Lowest level of a hexomino with repulsive, free and hard walls

· A ·
B C D
E · F

In the union of these 6 unit squares, a particle has the energy ∫|∇ψ|² + ∮αψ², so that ∂ψ/∂n + αψ = 0 on the boundary. Here α = ∞ (hard, ψ = 0) along the left of F; α = 0 (free, or Neumann) along the right of E and the bottom of E; and α = 2 on every other wall. Bound the lowest eigenvalue λ, in the continuum. How does λ respond to a change of one wall?

Bounds are rounded outwards (lower ones down, upper ones up). Gaps come from the printed bounds.

Along a straight run of squares, the energy per unit probability is at least the lowest level of an interval with the same length and end coefficients.

direction | runs | length | α at the ends | level ≥
along x | A | 1 | 2, 2 | 2.960
along x | BCD | 3 | 2, 2 | 0.631
along x | E | 1 | 0, 2 | 1.159
along x | F | 1 | 2, ∞ | 5.239
along y | AC, DF | 2 | 2, 2 | 1.159
along y | BE | 2 | 0, 2 | 0.399

No square's two runs are cheaper than B's, so slicing gives λ ≥ 1.03.

From above, try a piecewise bilinear ψ with these corner values:

 ·  0  1  ·
 2  4  2  0
 7  9  0  0
 8 19  0  0

Summed over A to F, ∫|∇ψ|² = (48 + 174 + 244 + 16 + 516 + 0)/6 = 499/3 and ∫ψ² = (132 + 1176 + 616 + 16 + 4398 + 0)/36 = 3169/18. The integral of ψ² is 373/3 where α = 2. So λ ≤ 7470/3169 ≤ 2.358.

Hersch's method gives each shared edge its own number p, and adds p∫ψ² over that edge to the energy on one side and −p∫ψ² on the other, which changes nothing in total. Each square then separates into intervals with these Robin coefficients at their ends (α at walls), and λ is at least the lowest square's level. The table gives each interval's two coefficients and its ground state, with rounded constants and coordinates measured within the square, and adds up the exact levels, each rounded down.

square | x ends: ground state | y ends: ground state | level ≥
A | (2, 2): cos(1.72x − 0.86) | (−1.1, 2): sinh(1.01(1−y) + 0.55) | 2.960 − 1.015 = 1.945
B | (2, 0.8): cos(1.45x − 0.94) | (−0.8, 2): sinh(0.536(1−y) + 0.27) | 2.098 − 0.288 = 1.810
C | (−0.8, 1.1): sinh(0.727(1−x) + 0.79) | (2, 1.1): cos(1.54y − 0.92) | −0.529 + 2.361 = 1.832
D | (−1.1, 2): sinh(1.01(1−x) + 0.55) | (1.8, 2): cos(1.69y − 0.82) | −1.015 + 2.847 = 1.832
E | (2, 0): cos(1.08(1−x)) | (0, 0.8): cos(0.791y) | 1.159 + 0.625 = 1.784
F | (∞, 2): sin(2.29x) | (2, −1.8): sinh(1.79y + 1.5) | 5.239 − 3.221 = 2.018

Hence λ ≥ 1.784, set by E. Subdividing tightens this. Each row below uses the optimal p on its grid for the lower bound, and Rayleigh–Ritz with piecewise biquadratic functions for the upper one. Graded parts grow as 1:3:5:… from both ends.

parts per side | numbers p | functions | lower | upper | gap/upper | time
1 | 5 | 36 | 1.798 | 1.944 | 7.5% | 9 ms
2 equal | 34 | 120 | 1.841 | 1.914 | 3.8% | 20 ms
4 graded | 164 | 432 | 1.875 | 1.899 | 1.3% | 30 ms
8 graded | 712 | 1632 | 1.8882 | 1.8956 | 0.39% | 90 ms
16 graded | 2960 | 6336 | 1.8923 | 1.8948 | 0.13% | 0.4 s

With a single wall changed, the same two methods give these enclosures of λ, for seven of the twelve walls.

wall | α | lower | upper
left of F | ∞ → 0 | 1.860 | 1.863
right of E | 0 → ∞ | 3.233 | 3.281
bottom of E | 0 → ∞ | 2.866 | 2.883
bottom of F | 2 → 0 | 1.890 | 1.895
left of A | 2 → 0 | 1.830 | 1.835
left of BE | 2 → 0 | 0.6978 | 0.6998
right of DF | 2 → 0 | 1.874 | 1.880